Anticommutation bounds for the Kitaev–Heisenberg model on a 10-site fragment of the face-centred cubic lattice

With Pauli matrices X, Y, Z on 10 sites, H is the sum of
4XᵢXⱼ + YᵢYⱼ + ZᵢZⱼ on i–j = 1–4, 2–5, 6–9, 7–10
XᵢXⱼ + 4YᵢYⱼ + ZᵢZⱼ on i–j = 1–2, 4–6, 5–7, 9–10
XᵢXⱼ + YᵢYⱼ + 4ZᵢZⱼ on i–j = 1–5, 3–4, 6–10, 7–8
Bound its lowest eigenvalue E₀.

Bounds, including those on the stars' eigenvalues, are rounded outwards (lower ones down, upper ones up). Percentages come from the printed bounds.

The 36 terms alone give E₀ ≥ −12×4 − 24×1 = −72. If strings P anticommute in pairs, (Σ cP)² = Σ c². Split H into such groups, and add up their minima:
  4X₁X₄ + 4Y₄Y₆ + 4Z₃Z₄ ≥ −√48
  Y₁Y₄ + Z₄Z₆ + X₃X₄ ≥ −√3
  Z₁Z₄ + X₄X₆ + Y₃Y₄ ≥ −√3
  4X₂X₅ + 4Y₁Y₂ + 4Z₁Z₅ ≥ −√48
  Y₂Y₅ + Z₁Z₂ + X₁X₅ ≥ −√3
  Z₂Z₅ + X₁X₂ + Y₁Y₅ ≥ −√3
  4X₆X₉ + 4Y₉Y₁₀ + 4Z₆Z₁₀ ≥ −√48
  Y₆Y₉ + Z₉Z₁₀ + X₆X₁₀ ≥ −√3
  Z₆Z₉ + X₉X₁₀ + Y₆Y₁₀ ≥ −√3
  4X₇X₁₀ + 4Y₅Y₇ + 4Z₇Z₈ ≥ −√48
  Y₇Y₁₀ + Z₅Z₇ + X₇X₈ ≥ −√3
  Z₇Z₁₀ + X₅X₇ + Y₇Y₈ ≥ −√3
So E₀ ≥ −4×√48 − 8×√3 ≥ −41.570.

Or split H into stars, each with half of each of one site's bonds. Their lowest eigenvalues are at least −5.063 for {1,4,5,6,7,10}, −4.071 for {2,9} and −3 for {3,8}, so E₀ ≥ −44.52.

From above, take a stabilizer state with X₁X₂ = Y₁Y₂ = X₄X₆ = Y₄Y₆ = X₅X₇ = Y₅Y₇ = X₉X₁₀ = Y₉Y₁₀ = −1. Then Z₁Z₂ = −X₁X₂·Y₁Y₂ = −1, Z₄Z₆ = −X₄X₆·Y₄Y₆ = −1, Z₅Z₇ = −X₅X₇·Y₅Y₇ = −1 and Z₉Z₁₀ = −X₉X₁₀·Y₉Y₁₀ = −1. The other 24 terms average 0, as each anticommutes with one of these (X₁X₄ with Y₁Y₂, Y₁Y₄ with X₁X₂, Z₁Z₄ with X₁X₂, X₂X₅ with Y₁Y₂, Y₂Y₅ with X₁X₂, Z₂Z₅ with X₁X₂, X₆X₉ with Y₄Y₆, Y₆Y₉ with X₄X₆, …). So E₀ ≤ −4×4 − 8×1 = −24.

Diagonalization certifies −33.23605 ≤ E₀ ≤ −33.23604. Relative to that upper bound, the groups are 25% off, the stars 34% and the stabilizer state 28%. A moment bound minimizes ⟨H⟩ requiring only ⟨O†O⟩ ≥ 0, for O in the span of 1 and:
  the 30 single Paulis (75 moments after symmetry): E₀ ≥ −60.751, 83% off
  the 36 terms, knowing only which anticommute (Lovász): E₀ ≥ −41.570, 25% off
  the terms, with their true products (255 moments, 0.1 s): E₀ ≥ −35.482, 6.8% off
  + all strings on a site or bond (585 moments, 0.4 s): E₀ ≥ −35.116, 5.7% off
  + products of touching terms (2262 moments, 10 s): E₀ ≥ −33.448, 0.64% off

Uncertified means of each type of term:
term | Lovász | last relaxation | a ground state
XX on 1–4, 2–5, 6–9, … | −0.577 | −0.559 | −0.558
YY on 1–4, 2–5, 6–9, … | −0.577 | −0.518 | −0.535
ZZ on 1–4, 2–5, 6–9, … | −0.577 | −0.381 | −0.377
XX on 1–2, 4–6, 5–7, … | −0.577 | −0.518 | −0.535
YY on 1–2, 4–6, 5–7, … | −0.577 | −0.559 | −0.558
ZZ on 1–2, 4–6, 5–7, … | −0.577 | −0.381 | −0.377
XX on 1–5, 3–4, 6–10, … | −0.577 | −0.130 | −0.109
YY on 1–5, 3–4, 6–10, … | −0.577 | −0.130 | −0.109
ZZ on 1–5, 3–4, 6–10, … | −0.577 | −0.457 | −0.449